Spectral gap of a quantum graph with 14 vertices and 17 wires

The wires are AH, GI, HN of length 1; BK, CF, DE, EG, IJ of length 2; AC, CL, EJ, FJ, GM of length 3; AB, BD, DI, FH of length 4. The Hamiltonian is −d²/dx², with ψ continuous and outgoing slopes that add up to zero at each vertex, so λ₁ = 0. Bound the gap λ₂. How far does it rise when two vertices are merged?

Bounds are rounded outwards (lower ones down, upper ones up). Percentages and ratios come from the printed bounds.

Cutting BK, CL, GM or HN disconnects the graph, so rearrangement compares it only with an interval of the same length 44 (Nicaise): λ₂ ≥ π²/1936 ≥ 0.00509.

From above, take ψ linear on each wire, with A = 8, B = 1, C = 8, D = −6, E = −7, F = 5, G = −8, H = 8, I = −7, J = −4, K = 1, L = 10, M = −10, N = 8.

wire | ℓ | ∫ψ′² | ∫ψ | ∫ψ²
AB | 4 | 49/4 | 18 | 292/3
AC | 3 | 0 | 24 | 192
AH | 1 | 0 | 8 | 64
BD | 4 | 49/4 | −10 | 124/3
BK | 2 | 0 | 2 | 2
CF | 2 | 9/2 | 13 | 86
CL | 3 | 4/3 | 27 | 244
DE | 2 | 1/2 | −13 | 254/3
DI | 4 | 1/4 | −26 | 508/3
EG | 2 | 1/2 | −15 | 338/3
EJ | 3 | 3 | −33/2 | 93
FH | 4 | 9/4 | 26 | 172
FJ | 3 | 27 | 3/2 | 21
GI | 1 | 1 | −15/2 | 169/3
GM | 3 | 4/3 | −27 | 244
HN | 1 | 0 | 8 | 64
IJ | 2 | 9/2 | −11 | 62
all | 44 | 212/3 | 3/2 | 5417/3

With its mean removed, λ₂ ≤ (212/3)/(5417/3 − (3/2)²/44) = 37312/953365 ≤ 0.03914.

On all such functions, ∫ψ′² − 0.036∫ψ² has the diagonal (1.487, 0.88, 1.071, 0.88, 1.249, 0.9753, 1.761, 2.178, 1.666, 1.071, 0.476, 0.2973, 0.2973, 0.988) and the off-diagonals −1.006 for ℓ = 1, −0.512 for ℓ = 2, −0.3513 for ℓ = 3 and −0.274 for ℓ = 4. Of its pivots 1.49, 0.830, 0.983, 0.789, 0.917, 0.708, 1.48, 1.15, 0.706, −0.091, 0.666, 0.170, 0.263, 0.072, one is negative, so these functions' gap exceeds 0.036. The rest of a general ψ vanishes at the vertices, adds its energy without a cross term, and costs at least π²/16. By Cauchy–Schwarz, 1/λ₂ ≤ 1/0.036 + 16/π², so λ₂ ≥ 0.03401. Dividing the wires into equal elements, the same two arguments give:

length | nodes | lower | upper | width/upper | time
1 | 41 | 0.03771 | 0.03786 | 0.40% | 2 ms
1/2 | 85 | 0.037730 | 0.037767 | 0.098% | 4 ms
1/4 | 173 | 0.0377349 | 0.0377440 | 0.024% | 20 ms
1/8 | 349 | 0.0377360 | 0.0377384 | 0.0064% | 90 ms

On a wire of length ℓ, a solution of energy k² is fixed by its end values, which allows an exact count. The number of levels below k² is Σ⌊kℓ/π⌋ plus the number of negative Gaussian pivots of the vertex matrix with diagonal Σ cot kℓ and off-diagonals −1/sin kℓ.

Here every kℓ is below π, so only the pivots count.

k | pivots, A to N | count
0.19425 | 7.62, 4.21, 5.02, 3.99, 4.66, 3.59, 7.55, 5.79, 3.50, −0.854, 2.32, 0.781, 1.20, 0.00054 | 1
0.19426 | 7.62, 4.21, 5.02, 3.99, 4.66, 3.59, 7.55, 5.78, 3.50, −0.855, 2.32, 0.781, 1.20, −6.7×10⁻⁵ | 2

The count alone gives 0.0377330 ≤ λ₂ ≤ 0.0377370, and its lower bound is 7.4 times the first one. The elements' best lower bound is sharper, so in all 0.0377360 ≤ λ₂ ≤ 0.0377370.

Merging is one constraint, so the new gap lies between λ₂ and λ₃. The same count gives λ₃ ≤ 0.07559, and is repeated for seven of the 91 pairs, starting where the trial ψ differs most.

merged | trial ψ at its vertices | new λ₂ ≥ | new λ₂ ≤ | change of midpoint
L with M | 10, −10 | 0.063598 | 0.063599 | +69%
A with E | 8, −7 | 0.071969 | 0.071970 | +91%
J with L | −4, 10 | 0.056571 | 0.056572 | +50%
F with J | 5, −4 | 0.067721 | 0.067722 | +79%
C with K | 8, 1 | 0.040230 | 0.040231 | +6.6%
C with F | 8, 5 | 0.040921 | 0.040922 | +8.4%
L with N | 10, 8 | 0.037960 | 0.037961 | +0.59%

Among these, the largest rise is 91%, for A with E.